An electron and a repulsive charge in a disc with a magnetic field and a flux line: local-energy bounds

In effective atomic units, H = ½(−i∇ + A)² + 1/r acts in the 2D continuum region r < 6, with ψ = 0 at r = 6. The vector potential A_φ = 0.025r + (1/3)/r describes a uniform field B = 0.05 and a line of 1/3 flux quanta at the centre. States go as e^(imφ). The wave function is regular at r = 0. Bound E, the lowest level with m = 1, from both sides. Levels are counted within that sector.

Bounds, including intermediate ones, are rounded outwards (lower ones down, upper ones up). Gaps and shortfalls come from the printed numbers.

Here ½(m/r + A_φ)² = (8/9)/r² + 1/30 + 0.0003125r², so the kinetic energy has angular momentum 4/3. Since 1/r + 1/30 + 0.0003125r² ≥ 0.21125, and the lowest level without it is at least 0.2538, E ≥ 0.4650.

Put r = 6x and write the radial function as r^(4/3) f(x). On 0 < x < 1,
  Hf = [−300x f″ − 1100f′ + (3600 + 720x + 243x³)f]/(21600x).
The boundary condition is f(1) = 0. If f > 0 inside, E lies between the extremes of the local energy e = Hf/f (Barta). For e to stay finite, f needs f′(0) = (36/11)f(0) (the cusp) and f″(1) = −(11/3)f′(1).

For f = a₀ + a₁x + a₂x² + a₃x³ that means 36a₀ − 11a₁ = 0, a₀ + a₁ + a₂ + a₃ = 0 and 11a₁ + 28a₂ + 51a₃ = 0, so f = 11 + 36x − 87x² + 40x³ = (1 − x)(11 + 47x − 40x²). Then e = (127040 − 36720x − 8709x² + 3807x³ − 3240x⁴)/(79200 + 338400x − 288000x²), which is least near x = 0.74 and greatest at x = 0, so 0.55 ≤ E ≤ 794/495.

Degree 4 allows:
  f = (1 − x)(11 + 47x + 47x² − 69x³) = 11 + 36x − 116x³ + 69x⁴,
  f′ = 36 − 348x² + 276x³,
  f″ = −696x + 828x²,
  21600x·Hf = 137520x + 617520x² − 966927x³ + 173628x⁴ + 49680x⁵ − 28188x⁶ + 16767x⁷,
  e = (45840 + 251680x − 70629x² − 12753x³ + 3807x⁴ − 5589x⁵)/(79200 + 338400x + 338400x² − 496800x³).
Expand both polynomials in x^j(1 − x)^(5 − j):
j | numerator | denominator | ratio
0 | 45840 | 79200 | 0.579
1 | 480880 | 734400 | 0.655
2 | 1394491 | 2484000 | 0.561
3 | 1743840 | 3340800 | 0.522
4 | 1002334 | 1771200 | 0.566
5 | 212356 | 259200 | 0.819
The denominators are positive, so f has no other zero and e is a weighted mean of the ratios. Rows 3 and 5, rounded outwards, prove 0.521 ≤ E ≤ 0.820.

Degree 9 does better:
  f = (1 − x)(110 + 470x + 460x² − 395x³ − 737x⁴ − 149x⁵ + 944x⁶ − 439x⁷ + 42x⁸) = 110 + 360x − 10x² − 855x³ − 342x⁴ + 588x⁵ + 1093x⁶ − 1383x⁷ + 481x⁸ − 42x⁹,
  f′ = 360 − 20x − 2565x² − 1368x³ + 2940x⁴ + 6558x⁵ − 9681x⁶ + 3848x⁷ − 378x⁸,
  f″ = −20 − 5130x − 4104x² + 11760x³ + 32790x⁴ − 58086x⁵ + 26936x⁶ − 3024x⁷,
  21600x·Hf = 1403200x + 4583700x² − 322470x³ − 8521320x⁴ − 15182670x⁵ + 32225295x⁶ − 16588546x⁷ + 2201724x⁸ + 460719x⁹ − 366309x¹⁰ + 116883x¹¹ − 10206x¹²,
  e = (1403200 + 5986900x + 5664430x² − 2856890x³ − 18039560x⁴ + 14185735x⁵ − 2402811x⁶ − 201087x⁷ + 259632x⁸ − 106677x⁹ + 10206x¹⁰)/(2376000 + 10152000x + 9936000x² − 8532000x³ − 15919200x⁴ − 3218400x⁵ + 20390400x⁶ − 9482400x⁷ + 907200x⁸).
Expand both polynomials in x^j(1 − x)^(10 − j):
j | numerator | denominator | ratio
0 | 1403200 | 2376000 | 0.59057
1 | 20018900 | 33912000 | 0.59032
2 | 122690530 | 208224000 | 0.58922
3 | 426370950 | 721548000 | 0.59091
4 | 918137850 | 1554292800 | 0.59071
5 | 1271117565 | 2156414400 | 0.58946
6 | 1143472814 | 1940522400 | 0.58926
7 | 659754349 | 1117195200 | 0.59055
8 | 233785205 | 395258400 | 0.59147
9 | 46120707 | 78213600 | 0.58968
10 | 3903078 | 6609600 | 0.59052
Rows 2 and 8, rounded outwards, prove 0.58922 ≤ E ≤ 0.59148. Subdivision sharpens that to 0.59001 ≤ E ≤ 0.59058, with e least near x = 0.52.

The next level in the sector is Δ ≈ 0.613 higher. Polynomials fitted to flatten e about a numerical solution's energy, checked exactly, give:
degree | lower | upper | gap/Δ | seconds
5 | 0.53 | 0.66 | 0.21 | 0.006
7 | 0.5876 | 0.5931 | 0.0090 | 0.01
9 | 0.59013 | 0.59030 | 2.8e-4 | 0.02
11 | 0.5902095 | 0.5902131 | 5.9e-6 | 0.02
14 | 0.5902112826 | 0.5902112847 | 3.4e-9 | 0.02

At E ≈ 0.59021 the eigenfunction's series begins 1 + 3.27x − 0.0881x² − 7.78x³ − 3.34x⁴ + 7.16x⁵, and f/110 begins 1 + 3.27x − 0.0909x² − 7.77x³ − 3.11x⁴ + 5.35x⁵. The printed f of degree 9 has ⟨r⟩ ≈ 3.780, against 3.779 for the eigenfunction (both uncertified). Its bounds are 9.3e-4 Δ apart, while its mean energy is only 4.8e-8 Δ above E (from unrounded values). The comparison bound falls short of the best upper bound by 0.20 Δ (potential's minimum).

Local-energy bounds on the same level as the outer wall moves:
outer wall's r | lower | upper
4.2 | 0.98677 | 0.98678
5.4 | 0.68369 | 0.68370
6 | 0.59021 | 0.59022
7.8 | 0.41791 | 0.41792